Temple's bound with a proved gap for an open chain of 14 sites in the Hubbard model

The 14 sites have one orbital each, and the 13 bonds are 1–2–…–14. The Hamiltonian is H = −t Σ hᵢⱼ + U Σ nᵢ↑nᵢ↓, where hᵢⱼ = Σσ (c†ᵢσ cⱼσ + h.c.) hops along a bond. Here t = 1 and U = 2, so energies are in units of t.

With five electrons and total spin 1/2, this finite lattice model has 19,110 multiplets, with energies E₀ ≤ E₁ ≤ …. We bound E₀ from both sides, using only products of the Hamiltonian with vectors.

Bounds are rounded outwards: lower ones (including Temple's ρ) down, and upper ones (the mean energies) up. Differences and percentages come from the printed numbers.

Temple's inequality says that a state with mean energy m and variance σ² gives E₀ ≥ m − σ²/(ρ − m), provided that m < ρ ≤ E₁. It follows from ⟨(H − E₀)(H − ρ)⟩ ≥ 0. A Ritz value for E₁ is an upper bound, so it can't serve as ρ. But the repulsion is positive, so no level Eⱼ falls as U grows, and at U = 0 all are known. The one-electron levels are ±1.9563, ±1.8271, ±1.6180, ±1.3383, ±1, ±0.6180 and ±0.2091. Listing their occupations from the lowest up, the free doublets begin:

level | occupations | energy
E₀ | 221 | −9.1848
E₁ | 212 | −8.9757
E₂ | 2201 | −8.9051
E₃ | 122 | −8.8465
E₄–E₅ | 2111 | −8.6960
E₆–E₈ | 1211, 22001 | −8.5668
E₉ | 2021 | −8.4869
E₁₀ | 2102 | −8.4163

The free E₁ gives ρ = −8.976, but at U = 2 the best trial state has m = −8.565081, which is above it. So start from E₁₀ ≥ −8.417 and raise U in steps, with the start and the steps planned from the numerical low spectrum up to the final U. Eⱼ ≥ x means that at most j levels lie below x, so finding i of them in a window under x leaves at most j − i below the window, there and at all larger U. Residuals verify each value to 10⁻⁴ (0.5 s in all, without the planning).

U | known | eigenvalues found below that | conclusion
0.15 | E₁₀ ≥ −8.417 | −8.4192 | E₉ ≥ −8.420
0.3 | E₉ ≥ −8.420 | −8.4283, −8.4303, −8.4348 | E₆ ≥ −8.435
0.55 | E₆ ≥ −8.435 | −8.4495, −8.4570 | E₄ ≥ −8.458
1.1 | E₄ ≥ −8.458 | −8.4650, −8.4893 | E₂ ≥ −8.490
1.5 | E₂ ≥ −8.490 | −8.4965 | E₁ ≥ −8.497

So ρ = −8.497 is valid at U = 2, whereas such a chain from E₆ or E₉ is estimated to end near −8.65 or −8.58. The trial states are Lanczos vectors grown from the free ground doublet, which has Σ⟨nᵢ↑nᵢ↓⟩ = 2×0.0021 + 2×0.0207 + 2×0.0479 + 2×0.0517 + 2×0.0400 + 4×0.0355 = 0.4668, and so m ≈ −9.1848 + 2×0.4668. The tridiagonal matrix begins with −8.25, −2.38, −2.65, 2.19, −1.68 on its diagonal and 1.18, 2.43, 4.29, 3.94 beside it. Lehmann's bound is Temple's for the vector of the same Krylov space that makes it highest. Widths are shares of the 0.314 that m gains in all.

Lanczos steps | m ≥ E₀ | σ² | ρ − m | Temple | width | Lehmann | width
0 | −8.251 | 1.40 | −0.246 | no bound | – | no bound | –
1 | −8.480 | 0.214 | −0.017 | no bound | – | no bound | –
2 | −8.523 | 0.157 | 0.026 | −14.6 | 1935% | −12.9 | 1394%
3 | −8.545 | 0.0477 | 0.048 | −9.54 | 317% | −9.24 | 221%
4 | −8.555 | 0.0289 | 0.058 | −9.06 | 161% | −8.83 | 88%
6 | −8.5623 | 0.00737 | 0.0653 | −8.68 | 37% | −8.617 | 17%
8 | −8.564 | 0.00219 | 0.067 | −8.597 | 11% | −8.579 | 4.8%
10 | −8.5648 | 0.000744 | 0.0678 | −8.576 | 3.6% | −8.5694 | 1.5%
12 | −8.5650 | 0.000209 | 0.0680 | −8.5681 | 0.99% | −8.5664 | 0.45%
15 | −8.56506 | 0.000028 | 0.06806 | −8.56548 | 0.13% | −8.56527 | 0.067%
20 | −8.565081 | 0.0000043 | 0.068081 | −8.565145 | 0.020% | −8.565100 | 0.0061%

Taking E₀ ≈ −8.565081, after six steps the upper bound is off by 0.0028 and Temple's by 0.11. The inequality allows the admixed states to sit at ρ, 0.0681 above E₀, while their typical excitation energy σ²/(m − E₀) is 0.00737/0.0028 ≈ 2.6. The numerical E₁ ≈ −8.402 in place of ρ would narrow Temple's last bracket by a factor of 2.40. Temple's last bound is −8.565145, and Lehmann's best gives −8.565100 ≤ E₀ ≤ −8.565081. This doublet is nondegenerate, with the next at least 0.068081 higher.